Thermal correlation of the spin-½ XYZ model on the triangular lattice at T = 30

The infinite triangular lattice has a site at each integer (x,y). Bonds join sites that differ by (1,0), (0,1) or (1,−1). Each site has Pauli matrices X, Y, Z, and H is the sum of −XᵢXⱼ + 2 YᵢYⱼ − 3 ZᵢZⱼ over bonds. Bound ⟨Z₁Z₂⟩, where spin 1 is on the site at (0,0) and spin 2 is on the site at (1,0), in any equilibrium state at temperature T = 30 that has all of H's symmetries.

Bounds are rounded outwards (lower ones down, upper ones up), unless marked "about". Gaps come from the printed numbers.

In equilibrium no local operator a can lower the free energy, which gives the energy–entropy balance ⟨a†[H,a]⟩/T ≥ ⟨a†a⟩ ln(⟨a†a⟩/⟨aa†⟩). The right side is convex, and so at least its tangent (1 + t)⟨a†a⟩ − c⟨aa†⟩ whenever c ≥ eᵗ.

Number the nearby sites 3 = (−1,0), 4 = (0,1), 5 = (0,−1), 6 = (1,−1), 7 = (−1,1), 8 = (2,0), 9 = (1,1), 10 = (2,−1). Then [H, X₁] = −4iZ₁Y₂ − 4iZ₁Y₃ − 6iY₁Z₂ − 6iY₁Z₃ − 4iZ₁Y₄ − 4iZ₁Y₅ − 6iY₁Z₄ − 6iY₁Z₅ − 4iZ₁Y₆ − 4iZ₁Y₇ − 6iY₁Z₆ − 6iY₁Z₇ and [H, Z₁] = 2iY₁X₂ + 2iY₁X₃ + 4iX₁Y₂ + 4iX₁Y₃ + 2iY₁X₄ + 2iY₁X₅ + 4iX₁Y₄ + 4iX₁Y₅ + 2iY₁X₆ + 2iY₁X₇ + 4iX₁Y₆ + 4iX₁Y₇, and so on. Symmetry, with complex conjugation, reduces the averages needed below to m₁ = ⟨Z₁Z₂⟩, m₂ = ⟨X₁X₂⟩, m₃ = ⟨Y₁Y₂⟩, m₄ = ⟨Z₂Z₃⟩, m₅ = ⟨Z₂Z₅⟩, m₆ = ⟨X₂X₃⟩, m₇ = ⟨X₂X₅⟩, m₈ = ⟨Y₂Y₃⟩ and m₉ = ⟨Y₂Y₅⟩. Each inequality is scaled to whole numbers.

For a lower bound:
a = X₁X₂ − Y₁Y₂ has ⟨a†a⟩ = 2 + 2m₁, ⟨aa†⟩ = 2 + 2m₁ and ⟨a†[H,a]⟩ = 168m₁ + 20m₂ − 40m₃ + 24m₄ + 48m₅, and with t = 0, c = 1 gives 42m₁ + 5m₂ − 10m₃ + 6m₄ + 12m₅ ≥ 0.
a = −iY₂ + X₁Z₂ + iY₁ has ⟨a†a⟩ = 3 − 2m₁ − 2m₂ − 2m₃, ⟨aa†⟩ = 3 + 2m₁ + 2m₂ − 2m₃ and ⟨a†[H,a]⟩ = −16 + 88m₁ + 40m₂ − 24m₃ − 12m₄ − 24m₅ − 4m₆ − 8m₇, and with t = 0, c = 1 gives −4 + 52m₁ + 40m₂ − 6m₃ − 3m₄ − 6m₅ − m₆ − 2m₇ ≥ 0.
a = −iY₂ − X₁Z₂ − iY₁ − Z₁X₂ has ⟨a†a⟩ = 4 − 4m₁ + 4m₂ + 4m₃, ⟨aa†⟩ = 4 + 4m₁ − 4m₂ + 4m₃ and ⟨a†[H,a]⟩ = −16 + 88m₁ + 40m₂ − 128m₃ − 24m₄ − 48m₅ + 8m₆ + 16m₇ − 16m₈ − 32m₉, and with t = 0, c = 1 gives −2 + 41m₁ − 25m₂ − 16m₃ − 3m₄ − 6m₅ + m₆ + 2m₇ − 2m₈ − 4m₉ ≥ 0.
a = X₂ − X₁ − iY₁Z₂ + iZ₁Y₂ has ⟨a†a⟩ = 4 − 4m₁ − 4m₂ − 4m₃, ⟨aa†⟩ = 4 + 4m₁ − 4m₂ + 4m₃ and ⟨a†[H,a]⟩ = −8 + 80m₁ + 32m₂ − 40m₃ − 24m₄ − 48m₅ − 8m₆ − 16m₇ + 16m₈ + 32m₉, and with t = 1/8, c = 17/15 gives −7 + 351m₁ + 31m₂ + 231m₃ − 24m₄ − 48m₅ − 8m₆ − 16m₇ + 16m₈ + 32m₉ ≥ 0.
Added with weights 19, 6, 16, 2, these make −70 + 2468m₁ − 3m₂ − 20m₃ − 6m₆ − 12m₇ ≥ 0. As no m exceeds 1 in size, m₁ ≥ 29/2468, about 0.012.

For an upper bound:
a = X₁X₂ + Y₁Y₂ has ⟨a†a⟩ = 2 − 2m₁, ⟨aa†⟩ = 2 − 2m₁ and ⟨a†[H,a]⟩ = 72m₁ + 20m₂ − 40m₃ − 24m₄ − 48m₅, and with t = 0, c = 1 gives 18m₁ + 5m₂ − 10m₃ − 6m₄ − 12m₅ ≥ 0.
a = X₂ + X₁ − iY₁Z₂ − iZ₁Y₂ has ⟨a†a⟩ = 4 + 4m₁ + 4m₂ − 4m₃, ⟨aa†⟩ = 4 − 4m₁ + 4m₂ + 4m₃ and ⟨a†[H,a]⟩ = 40 + 208m₁ + 96m₂ − 88m₃ + 24m₄ + 48m₅ + 8m₆ + 16m₇ + 16m₈ + 32m₉, and with t = 1, c = 11/4 gives 65 − 181m₁ + 93m₂ + 241m₃ + 12m₄ + 24m₅ + 4m₆ + 8m₇ + 8m₈ + 16m₉ ≥ 0.
a = −iY₂ + X₁Z₂ − iY₁ + Z₁X₂ has ⟨a†a⟩ = 4 + 4m₁ − 4m₂ + 4m₃, ⟨aa†⟩ = 4 − 4m₁ + 4m₂ + 4m₃ and ⟨a†[H,a]⟩ = 16 + 184m₁ + 8m₂ − 96m₃ + 24m₄ + 48m₅ − 8m₆ − 16m₇ − 16m₈ − 32m₉, and with t = 1, c = 11/4 gives 53 − 193m₁ + 289m₂ − 3m₃ + 12m₄ + 24m₅ − 4m₆ − 8m₇ − 8m₈ − 16m₉ ≥ 0.
a = −iY₂ − X₁Z₂ + iY₁ + Z₁X₂ has ⟨a†a⟩ = 4 + 4m₁ + 4m₂ − 4m₃, ⟨aa†⟩ = 4 − 4m₁ − 4m₂ − 4m₃ and ⟨a†[H,a]⟩ = 32 + 200m₁ + 88m₂ − 80m₃ + 24m₄ + 48m₅ + 8m₆ + 16m₇ + 16m₈ + 32m₉, and with t = 1, c = 11/4 gives 61 − 185m₁ − 241m₂ − 85m₃ + 12m₄ + 24m₅ + 4m₆ + 8m₇ + 8m₈ + 16m₉ ≥ 0.
The positive operator (1 − X₂X₅)(1 − Y₂Y₅) gives 1 − m₅ − m₇ − m₉ ≥ 0.
Added with weights 64, 9, 11, 18, 127, these make 2393 − 5930m₁ − 2m₂ − 34m₃ + 72m₄ + 17m₅ + 64m₆ + m₇ + 128m₈ + 129m₉ ≥ 0. As no m exceeds 1 in size, m₁ ≤ 284/593, about 0.479.

Imposing this for every a on k connected sites, at 12 equally spaced t up to ±0.6875, with stationarity and positive density matrices on k + 1 sites, is a semidefinite program. Gaps are relative to a 14-site cluster's uncertified 0.12.
k | shapes of k sites | unknown averages | m₁ ≥ | m₁ ≤ | gap | time
1 | 1 | 3 | −0.184 | 1.000 | 987% | 0.07 s
2 | 1 | 9 | 0.029 | 0.444 | 346% | 0.1 s
3 | 3 | 123 | 0.058 | 0.310 | 210% | 6 s

At k = 3, the range is [−0.334, 1.000] without the balance inequalities, [0.057, 0.985] with only the negative t, [0.055, 0.311] with only the positive t, and [0.057, 0.347] with four t up to ±0.5625. Leaving out stationarity gives [0.058, 0.314]. At other temperatures, with the t spaced to suit, it is [0.022, 0.033] at T = 120, [0.040, 0.088] at T = 60, [0.056, 0.982] at T = 15 and [0.036, 0.987] at T = 15/2.